A ladder of bounds on the lowest ¹A₁′, ³E₁′ and ¹E₁′ levels of H₆⁴⁺ (centred pentagon, R = 1.25 bohr)

Two electrons move in the continuum around fixed nuclei: H(2), H(3), H(4), H(5) and H(6) go round a regular pentagon, at a distance R from H(1) at its centre, where R = 1.25. In atomic units Ĥ = h₁ + h₂ + 1/r₁₂, with h = −∇²/2 − 1/r_H(1) − 1/r_H(2) − 1/r_H(3) − 1/r_H(4) − 1/r_H(5) − 1/r_H(6). Energies omit the nuclear repulsion, 5·1/1.25 + 5·1/1.469 + 5·1/2.378 ≈ 9.506. The point group is D5h, with H(1) at (0, 0, 0) and H(2) at (1.25, 0, 0) and the others placed by symmetry. In each of the sectors ¹A₁′ (totally symmetric), ³E₁′ (transforming like x) and ¹E₁′, the levels are E₀ ≤ E₁ ≤ …, with each multiplet counted once. Enclose E₀.

Bounds are rounded outwards (lower ones and ρ down, upper ones up). Percentage gaps come from the printed numbers.

The simplest bound unites the centres. With the hydrogen-like g_A = −∇²/2 − 6/r_A, h = (1/6)g_H(1) + (1/6)g_H(2) + (1/6)g_H(3) + (1/6)g_H(4) + (1/6)g_H(5) + (1/6)g_H(6), so dropping the repulsion and filling each g's shells gives at least −36 for singlets (1s²) and −22.5 for triplets (1s 2s). The states of h below −0.89 are counted by the eigenvalues above 1 of its Birman–Schwinger kernel. Expanding that in 1224 Sturmians, with a bound on the rest, shows that eigenvalue number 29 is at most 0.966, so there are only 28: 5×a₁′ + 4×e₁′ + 3×a₂″ + 3×e₂′ + 2×e₁″ + e₂″. Gaussian orbitals |i⟩ approximate those, and 2×a₁′ + 2×e₂′ + e₁″ + e₁′ more allow for correlation. Bounds on their residuals prove h ≥ Σ eᵢ|i⟩⟨i| − 0.89(1 − P), where P projects on all 38. These are the main ones used below, with their radius about the centre of charge, their mean inverse distance from each kind of centre (which shows where they sit) and their e:

orbital | √⟨r²⟩ | ⟨1/r_H(1)⟩ | ⟨1/r_H(2)⟩ | e
1a₁′ | 1.07 | 1.39 | 0.80 | −4.271
1e₁′ | 1.50 | 0.81 | 0.77 | −3.144
2a₁′ | 2.02 | 0.94 | 0.59 | −2.226
3a₁′ | 2.4 | 0.51 | 0.47 | −1.677
2e₁′ | 3.0 | 0.45 | 0.42 | −1.529
3e₁′ | 3.4 | 0.35 | 0.34 | −1.074

¹A₁′ has 7·8/2 (a₁′⊗a₁′) + 5·6/2 (e₁′⊗e₁′) + 3·4/2 (a₂″⊗a₂″) + 5·6/2 (e₂′⊗e₂′) + 3·4/2 (e₁″⊗e₁″) + 1·2/2 (e₂″⊗e₂″) = 71 configurations. ³E₁′ has 7·5 (a₁′⊗e₁′) + 5·5 (e₁′⊗e₂′) + 3·3 (a₂″⊗e₁″) + 5·4/2 (e₂′⊗e₂′) + 3·1 (e₁″⊗e₂″) = 82 configurations. ¹E₁′ has 7·5 (a₁′⊗e₁′) + 5·5 (e₁′⊗e₂′) + 3·3 (a₂″⊗e₁″) + 5·6/2 (e₂′⊗e₂′) + 3·1 (e₁″⊗e₂″) + 1·2/2 (e₂″⊗e₂″) = 88 configurations. Without repulsion a configuration has its bare energy, the sum of its e. A state with an electron outside P is only known to lie above −4.271 − 0.89 = −5.161, a ceiling on every bound from these orbitals. Bazley's projection restores part of the repulsion: by Cauchy–Schwarz, 1/r₁₂ is at least the operator that is (Q r₁₂ Q)⁻¹ on a set Q of configurations and 0 elsewhere, so that replacement lowers every level.

Alone in Q, a configuration is lifted by 1/⟨r₁₂⟩, which is less than its true ⟨1/r₁₂⟩, while the others stay at their bare energies. The lowest few are:

sector | configuration | bare | ⟨r₁₂⟩ | bare + 1/⟨r₁₂⟩ | ⟨1/r₁₂⟩
¹A₁′ | (1a₁′)² | −4.271 − 4.271 = −8.542 | 1.379 | −7.82 | 0.941
¹A₁′ | 1a₁′ 2a₁′ | −4.271 − 2.226 = −6.497 | 2.028 | −6.00 | 0.751
¹A₁′ | (1e₁′)² | −3.144 − 3.144 = −6.288 | 1.888 | −5.76 | 0.769
¹A₁′ | 1a₁′ 3a₁′ | −4.271 − 1.677 = −5.948 | 2.429 | −5.54 | 0.504
³E₁′ | 1a₁′ 1e₁′ | −4.271 − 3.144 = −7.415 | 1.952 | −6.90 | 0.586
³E₁′ | 1a₁′ 2e₁′ | −4.271 − 1.529 = −5.800 | 3.006 | −5.47 | 0.396
³E₁′ | 1e₁′ 2a₁′ | −3.144 − 2.226 = −5.370 | 2.491 | −4.97 | 0.502
³E₁′ | 1a₁′ 3e₁′ | −4.271 − 1.074 = −5.345 | 3.322 | −5.04 | 0.346
¹E₁′ | 1a₁′ 1e₁′ | −4.271 − 3.144 = −7.415 | 1.445 | −6.72 | 0.893
¹E₁′ | 1a₁′ 2e₁′ | −4.271 − 1.529 = −5.800 | 2.983 | −5.46 | 0.447
¹E₁′ | 1e₁′ 2a₁′ | −3.144 − 2.226 = −5.370 | 2.108 | −4.90 | 0.618
¹E₁′ | 1a₁′ 3e₁′ | −4.271 − 1.074 = −5.345 | 3.320 | −5.04 | 0.351

With Q made of all configurations of the lowest orbitals (31 s in all), each sector's first two levels are bounded as follows:

orbitals | size of Q in ¹A₁′ | E₀ ≥ | E₁ ≥ | size of Q in ³E₁′ | E₀ ≥ | E₁ ≥ | size of Q in ¹E₁′ | E₀ ≥ | E₁ ≥
1 | 1 | −7.817 | −6.497 | 0 | −7.415 | −5.800 | 0 | −7.415 | −5.800
3 | 2 | −7.790 | −6.497 | 1 | −6.903 | −5.800 | 1 | −6.724 | −5.800
4 | 3 | −7.785 | −6.497 | 1 | −6.903 | −5.800 | 1 | −6.724 | −5.800
5 | 5 | −7.756 | −5.963 | 2 | −6.887 | −5.800 | 2 | −6.724 | −5.800
9 | 7 | −7.754 | −5.963 | 4 | −6.880 | −5.800 | 5 | −6.697 | −5.800
13 | 14 | −7.747 | −5.951 | 10 | −6.872 | −5.460 | 11 | −6.678 | −5.445
20 | 24 | −7.741 | −5.932 | 20 | −6.870 | −5.454 | 24 | −6.674 | −5.440
28 | 41 | −7.739 | −5.928 | 43 | −6.867 | −5.446 | 47 | −6.667 | −5.430
33 | 56 | −7.726 | −5.899 | 62 | −6.864 | −5.443 | 68 | −6.658 | −5.425
38 | 71 | −7.716 | −5.886 | 82 | −6.856 | −5.432 | 88 | −6.637 | −5.409

For a normalized ψ of K symmetrized correlated Gaussians, λ = ⟨Ĥ⟩ is an upper bound and r = (Ĥ − λ)ψ is the residual. If λ < ρ ≤ E₁, then (Ĥ − E₀)(Ĥ − ρ) ≥ 0, which gives Temple's E₀ ≥ λ − ‖r‖²/(ρ − λ). Even with half its kinetic energy, h is certified to stay above −5.1. So with T the electrons' kinetic energy and any s > 0, Ĥ + c ≥ (T + s)/2 for c = 10.2 + s/2. Dividing the product by Ĥ + c discounts the residual's short wavelengths, and gives the weighted bound E₀ ≥ λ − μ(ρ + c)/(ρ − λ) for a certified μ ≥ 2⟨r|(T + s)⁻¹|r⟩. Both norms are rounded up far enough to cover the rounding of λ.

¹A₁′ has ρ = −5.886, s = 2 and c = 11.2:

K | λ | ‖r‖² | μ | Temple's bound | weighted bound | seconds
2 | −7.614 | 1.77 | 0.145 | −8.64 | −8.060 | 0.2
4 | −7.665 | 1.25 | 0.0402 | −8.368 | −7.786 | 0.5
8 | −7.6783 | 0.688 | 0.00930 | −8.063 | −7.7059 | 1.1
16 | −7.68123 | 0.358 | 0.00192 | −7.881 | −7.68692 | 3.1
32 | −7.681874 | 0.141 | 0.000261 | −7.7604 | −7.682647 | 9.6
64 | −7.6819631 | 0.0549 | 2.50×10⁻⁵ | −7.7126 | −7.6820371 | 36
128 | −7.68197129 | 0.0218 | 3.02×10⁻⁶ | −7.6942 | −7.68198023 | 130

In the last row ρ − λ = 1.79597129, so the weighted bound subtracts 3.02×10⁻⁶·5.314/1.79597129 ≤ 0.00000894.

³E₁′ has ρ = −5.432, s = 2 and c = 11.2:

K | λ | ‖r‖² | μ | Temple's bound | weighted bound | seconds
2 | −6.773 | 1.58 | 0.138 | −7.96 | −7.367 | 0.2
4 | −6.824 | 1.09 | 0.0459 | −7.608 | −7.015 | 0.4
8 | −6.8409 | 0.699 | 0.0136 | −7.338 | −6.8966 | 1
16 | −6.8452 | 0.386 | 0.00376 | −7.119 | −6.8606 | 2.8
32 | −6.84656 | 0.217 | 0.000614 | −7.000 | −6.84907 | 10
64 | −6.846774 | 0.0767 | 7.86×10⁻⁵ | −6.9010 | −6.847095 | 35
128 | −6.8467996 | 0.0335 | 1.04×10⁻⁵ | −6.8705 | −6.8468420 | 140

In the last row ρ − λ = 1.4147996, so the weighted bound subtracts 1.04×10⁻⁵·5.768/1.4147996 ≤ 0.0000424.

¹E₁′ has ρ = −5.409, s = 2 and c = 11.2:

K | λ | ‖r‖² | μ | Temple's bound | weighted bound | seconds
1 | −6.443 | 2.07 | 0.270 | −8.45 | −7.956 | 0.1
2 | −6.519 | 1.71 | 0.154 | −8.06 | −7.323 | 0.2
4 | −6.568 | 1.34 | 0.0666 | −7.73 | −6.901 | 0.4
8 | −6.5907 | 0.854 | 0.0204 | −7.314 | −6.6907 | 1.1
16 | −6.5979 | 0.451 | 0.00472 | −6.978 | −6.6209 | 3.0
32 | −6.59957 | 0.194 | 0.000956 | −6.763 | −6.60423 | 9.9
64 | −6.599896 | 0.109 | 0.000141 | −6.6915 | −6.600582 | 36

In the last row ρ − λ = 1.190896, so the weighted bound subtracts 0.000141·5.791/1.190896 ≤ 0.000686.

Here are the lower bounds together. In brackets is each one's gap to the best upper bound, relative to the ionization energy (the ion's ground energy, from a separate trial function, less this level's upper bound: −4.270 + 7.681 = 3.411 for ¹A₁′, −4.270 + 6.846 = 2.576 for ³E₁′, −4.270 + 6.599 = 2.329 for ¹E₁′).

method | ¹A₁′ | ³E₁′ | ¹E₁′
united centres | −36 (830%) | −22.5 (608%) | −36 (1262%)
bare | −8.542 (25%) | −7.415 (22%) | −7.415 (35%)
Bazley, one configuration | −7.817 (4.0%) | −6.903 (2.2%) | −6.724 (5.3%)
Bazley, 38 orbitals | −7.716 (1.0%) | −6.856 (0.36%) | −6.637 (1.6%)
Temple | −7.6942 (0.36%) | −6.8705 (0.92%) | −6.6915 (3.9%)
weighted | −7.68198023 (0.00026%) | −6.8468420 (0.0016%) | −6.600582 (0.029%)
E₀ ∈ | [−7.68198023, −7.68197129] | [−6.8468420, −6.8467996] | [−6.600582, −6.599896]

³E₁′ − ¹A₁′ is in [0.83512929, 0.83518063], and the first row whose bound on ³E₁′ proves that order is "bare". ¹E₁′ − ¹A₁′ is in [1.08138929, 1.08208423], and the first row whose bound on ¹E₁′ proves that order is "bare". Adding at least 9.505 for the centres puts ¹A₁′ above 1.823, at least 2.823 above separated ground-state H + H + H⁺ + H⁺ + H⁺ + H⁺ (−1/2 − 1/2 = −1). Adding at least 9.505 for the centres puts ³E₁′ above 2.658, at least 3.658 above separated ground-state H + H + H⁺ + H⁺ + H⁺ + H⁺. The lowest triplet is ³E₁′, as the same methods give ³A₂″ ≥ −6.183, ³A₁′ ≥ −5.991, ³E₂′ ≥ −5.879 and at least −5.744 in every other sector. The last trial functions have these means, which are not bounds (Σ runs over the electrons, and equivalent centres are averaged):

state | kinetic energy | r₁₂ | 1/r₁₂ | Σ1/r_H(1) | Σ1/r_H(2)
¹A₁′ | 1.995 | 1.59 | 0.783 | 2.540 | 1.584
³E₁′ | 2.475 | 2.08 | 0.546 | 2.095 | 1.555
¹E₁′ | 2.404 | 1.68 | 0.740 | 2.120 | 1.525